The anatomy of a DQG certificate for 1,3,4-oxadiazole (C₂H₂N₂O), (12e, 11o)

The model geometry is planar C2v, with these bond lengths in Å: C1–N1, C2–N2 1.29; each C–O 1.34; N1–N2 1.35; C1–H1, C2–H2 1.07. Angles: C2–O–C1 102°, H1–C1–O 120°. H is the Coulomb Hamiltonian of 12 electrons in the 11 natural orbitals of a ¹A₁ CASSCF/cc-pVDZ solution, with 12 inner orbitals (7 a₁, 5 b₂) kept full. This finite model is defined by its integrals in double precision, and its lower bounds say nothing about the continuum.

Orbitals (C2v labels; main atomic weights):
1 (b₁): π(C–O); O 2p 82%, C 2p 17%
2 (a₁): mixed; N 2p 58%, C 2p 22%
3 (b₂): mixed; N 2p 50%, C 2p 30%
4 (a₁): σ(N1–N2); N 2p 84%, C 2p 8%
5 (b₁): π(C–N, N–N); N 2p 78%, C 2p 18%
6 (a₂): π(C–N); C 2p 62%, N 2p 37%
7 (b₁): π*(C–N, C–O); C 2p 63%, N 2p 22%
8 (a₂): π*(C–N, N–N); N 2p 62%, C 2p 37%
9 (b₂): σ*(N1–N2); N 2p 65%, N 2s 29%
10 (a₁): σ*(C–N); C 2p 27%, C 2s 24%, N 2p 24%
11 (b₂): σ*(C–N); N 2p 44%, C 2s 26%

The determinant Φ with occupations |22222200000⟩ lies at −260.6301 hartree. E is H's lowest singlet eigenvalue, in millihartree (mEh) from there, and −E will be called the correlation energy. Which spin and symmetry blocks of the D, Q and G conditions carry the lower bound, and which squares hold its slack?

Energy bounds are rounded outwards (lower ones down, upper ones up). The gaps and percentages that follow come from the printed numbers, except the channels' shares in Φ and Ψ, which are rounded to add up to 100%.

⟨H⟩ is linear in the one- and two-electron density matrices (the moments), so its minimum under conditions that every state obeys is a lower bound, here certified in interval arithmetic. The minimizing moments are called the optimum. With annihilators a, occupations n = a†a and their total N, ⟨B†B⟩ ≥ 0 for any linear combination B of monomials aa (D), a†a† (Q) or a†a (G). The moments are spin-invariant, and obey the sum rules ⟨X(N − 12)⟩ = ⟨XS_z⟩ = 0 for X = 1 or a†a. So the 12 electrons form 21 singlet and 45 triplet pairs, and the 10 holes 15 and 30. The singlet operators are P(p,q) = (a_p↑a_q↓ + a_q↑a_p↓)/√2, P(p,p) = a_p↑a_p↓ and C(p,q) = (a†_p↑a_q↑ + a†_p↓a_q↓)/√2, and the triplets are represented by R(p,q) = a_p↑a_q↑ and M(p,q) = a†_p↑a_q↓. Each condition thus splits into a singlet and a triplet channel, which are matrices with a row for each operator.

Full CI (15,396 ¹A₁ functions) gives a state Ψ with the leading weights |22222200000⟩ 0.905, |22221111000⟩ 0.019, |22222020000⟩ 0.011, |22222002000⟩ 0.0058, |22220202000⟩ 0.0054, |22211201100⟩ 0.0050 and occupations 1.994, 1.982, 1.979, 1.972, 1.946, 1.929, 0.065, 0.064, 0.027, 0.021, 0.021. Ψ proves E ≤ −169.3 and is numerically exact, so a lower bound's gap to that is its own slack. DQG gives E ≥ −192.5 in 1.5 s, a gap of 23.2 mEh, or 14% of the correlation energy.

The multipliers found write H − L = Σ w B†B, with L the bound and w ≥ 0 in mEh, up to the sum rules and the spin average. So in Φ the squares add up to −L = 192.5 mEh. These are the largest, with the leading terms of each normalized B (all such details are uncertified).
block | terms of B that annihilate Φ | its other terms | w | ⟨B†B⟩ in Φ | product
G singlet A₁ | 0.52 C(3,11) − 0.47 C(2,10) + 0.29 C(9,9) + … | 0.21 C(4,4) − 0.19 C(1,1) − 0.12 C(8,6) − 0.11 C(7,5) − 0.09 C(6,6) + … | 1604 | 0.037 | 59.3
G singlet B₂ | 0.48 C(4,9) + 0.34 C(10,11) + 0.32 C(11,10) + … | 0.09 C(8,5) + 0.08 C(9,4) − 0.04 C(11,2) − 0.04 C(9,2) − 0.03 C(11,4) + … | 2034 | 0.017 | 34.6
G singlet B₂ | 0.59 C(3,10) − 0.47 C(2,11) − 0.29 C(4,11) + … | 0.10 C(7,6) + 0.07 C(8,5) + 0.06 C(10,3) + 0.05 C(9,4) − 0.04 C(11,4) + … | 1204 | 0.025 | 30.1
G triplet B₂ | 0.47 M(3,10) + 0.46 M(4,9) − 0.39 M(2,11) + … | −0.07 M(9,4) − 0.07 M(7,6) − 0.06 M(8,5) − 0.05 M(10,3) + 0.04 M(9,2) + … | 698 | 0.020 | 14.0
That is 72% of the sum.

In Ψ they add up to the gap, and the bound would be exact if every B annihilated Ψ. These are the largest there.
block | terms of B that annihilate Φ | its other terms | w | ⟨B†B⟩ in Ψ | product
G singlet B₂ | 0.48 C(4,9) + 0.34 C(10,11) + 0.32 C(11,10) + … | 0.09 C(8,5) + 0.08 C(9,4) − 0.04 C(11,2) − 0.04 C(9,2) − 0.03 C(11,4) + … | 2034 | 0.00092 | 1.87
G singlet A₁ | 0.52 C(3,11) − 0.47 C(2,10) + 0.29 C(9,9) + … | 0.21 C(4,4) − 0.19 C(1,1) − 0.12 C(8,6) − 0.11 C(7,5) − 0.09 C(6,6) + … | 1604 | 0.00069 | 1.11
G triplet B₂ | 0.47 M(10,11) + 0.41 M(11,10) − 0.37 M(2,3) + … | −0.02 M(7,6) + 0.02 M(11,2) − 0.01 M(10,3) − 0.01 M(8,5) + … | 599 | 0.0014 | 0.839
G singlet B₁ | 0.55 C(8,9) + 0.51 C(5,4) − 0.31 C(8,11) + … | −0.02 C(7,4) + … | 224 | 0.0037 | 0.829
That is 20% of the sum.

Each channel's share of those two sums, over all its squares before rounding, and the bound without it:
channel | rows | in Φ | in Ψ | E ≥ without it | factor on the gap
D singlet | 66 | 6% | 4% | −197.8 | ×1.23
D triplet | 55 | < 1% | 5% | −193.0 | ×1.02
Q singlet | 66 | 6% | 5% | −201.4 | ×1.38
Q triplet | 55 | < 1% | 7% | −195.2 | ×1.12
G singlet | 121 | 74% | 61% | −1888 | ×74.1
G triplet | 121 | 14% | 18% | −217.1 | ×2.06

Without the G singlet, the optimum violates G, for example on orbitals 10, 11 [σ*(C–N)]. Take B₁ = a†₁₁↓a₁₀↓ and B₂ = a†₁₀↑a₁₁↑.
rounded mean of | Ψ | optimum
B₁†B₁ = n₁₀↓(1−n₁₁↓) = n₁₀↓ − n₁₀↓n₁₁↓ | 0.010 | 0.137
B₂†B₂ = (1−n₁₀↑)n₁₁↑ = n₁₁↑ − n₁₀↑n₁₁↑ | 0.010 | 0.104
B₁†B₂ = a†₁₀↓a₁₁↓a†₁₀↑a₁₁↑ = a†₁₀↑a†₁₀↓a₁₁↓a₁₁↑ | 0.002 | −0.273
In the last column the cross term's size exceeds the Cauchy–Schwarz limit √(0.137×0.104) = 0.119. For B = B₁ + B₂, ⟨B†B⟩ = 0.137 + 0.104 − 2×0.273 = −0.305, against 0.024 in Ψ.

Without the G triplet, the optimum violates G, for example on orbitals 5 [π(C–N, N–N)], 6 [π(C–N)], 7 [π*(C–N, C–O)] and 8 [π*(C–N, N–N)]. Take B₁ = a†₈↑a₅↓, B₂ = a†₇↑a₆↓ and B₃ = a†₅↑a₈↓.
rounded mean of | Ψ | optimum
B₁†B₁ = n₅↓(1−n₈↑) = n₅↓ − n₅↓n₈↑ | 0.954 | 0.951
B₂†B₂ = n₆↓(1−n₇↑) = n₆↓ − n₆↓n₇↑ | 0.951 | 0.949
B₃†B₃ = (1−n₅↑)n₈↓ = n₈↓ − n₅↑n₈↓ | 0.013 | 0.022
B₁†B₂ = a†₅↓a₈↑a†₇↑a₆↓ = −a†₅↓a†₇↑a₈↑a₆↓ | 0.015 | 0.006
B₁†B₃ = a†₅↓a₈↑a†₅↑a₈↓ = −a†₅↑a†₅↓a₈↓a₈↑ | 0.075 | 0.139
B₂†B₃ = a†₆↓a₇↑a†₅↑a₈↓ = −a†₅↑a†₆↓a₈↓a₇↑ | 0.079 | 0.111
For B = B₁ + B₂ − 6B₃, the last column gives ⟨B†B⟩ = 0.951 + 0.949 + 36×0.022 + 2×0.006 − 12×0.139 − 12×0.111 = −0.296, against 0.555 in Ψ.

Without the Q singlet, the optimum violates Q, for example on orbitals 5 [π(C–N, N–N)] and 8 [π*(C–N, N–N)]. Take B₁ = a†₈↑a†₈↓ and B₂ = a†₅↑a†₅↓.
rounded mean of | Ψ | optimum
B₁†B₁ = (1−n₈↑)(1−n₈↓) = 1 − n₈↑ − n₈↓ + n₈↑n₈↓ | 0.948 | 0.946
B₂†B₂ = (1−n₅↑)(1−n₅↓) = 1 − n₅↑ − n₅↓ + n₅↑n₅↓ | 0.009 | 0.001
B₁†B₂ = a₈↓a₈↑a†₅↑a†₅↓ = a†₅↑a†₅↓a₈↓a₈↑ | −0.075 | −0.101
In the last column the cross term's size exceeds the Cauchy–Schwarz limit √(0.946×0.001) = 0.031. For B = B₁ + 6B₂, ⟨B†B⟩ = 0.946 + 36×0.001 − 12×0.101 = −0.230, against 0.372 in Ψ.

Without the D singlet, the optimum violates D, for example on orbitals 6 [π(C–N)], 7 [π*(C–N, C–O)] and 8 [π*(C–N, N–N)]. Take B₁ = a₆↓a₆↑, B₂ = a₇↓a₇↑ and B₃ = a₈↓a₈↑.
rounded mean of | Ψ | optimum
B₁†B₁ = n₆↑n₆↓ | 0.948 | 0.945
B₂†B₂ = n₇↑n₇↓ | 0.017 | 0.020
B₃†B₃ = n₈↑n₈↓ | 0.013 | 0.012
B₁†B₂ = a†₆↑a†₆↓a₇↓a₇↑ | −0.105 | −0.129
B₁†B₃ = a†₆↑a†₆↓a₈↓a₈↑ | −0.077 | −0.091
B₂†B₃ = a†₇↑a†₇↓a₈↓a₈↑ | 0.012 | 0.000
For B = B₁ + 4B₂ + 4B₃, the last column gives ⟨B†B⟩ = 0.945 + 16×0.020 + 16×0.012 − 8×0.129 − 8×0.091 + 32×0.000 = −0.303, against 0.356 in Ψ.

Without the Q triplet, the optimum violates Q, for example on orbitals 1 [π(C–O)] and 7 [π*(C–N, C–O)]. For B = a†₁↑a†₇↑, B†B = (1−n₁↑)(1−n₇↑) = 1 − n₁↑ − n₇↑ + n₁↑n₇↑ has the mean 0.001 in Ψ, but −0.003 in that optimum.

Dropping a single symmetry block of G gives these lower bounds, and factors on the gap.
symmetry | rows | singlet | triplet
A₁ | 31 | −845 (×29.1) | −199.6 (×1.31)
A₂ | 30 | −201.5 (×1.39) | −192.8 (×1.01)
B₁ | 30 | −204.1 (×1.50) | −192.6 (×1.00)
B₂ | 30 | −1750 (×68.1) | −213.2 (×1.89)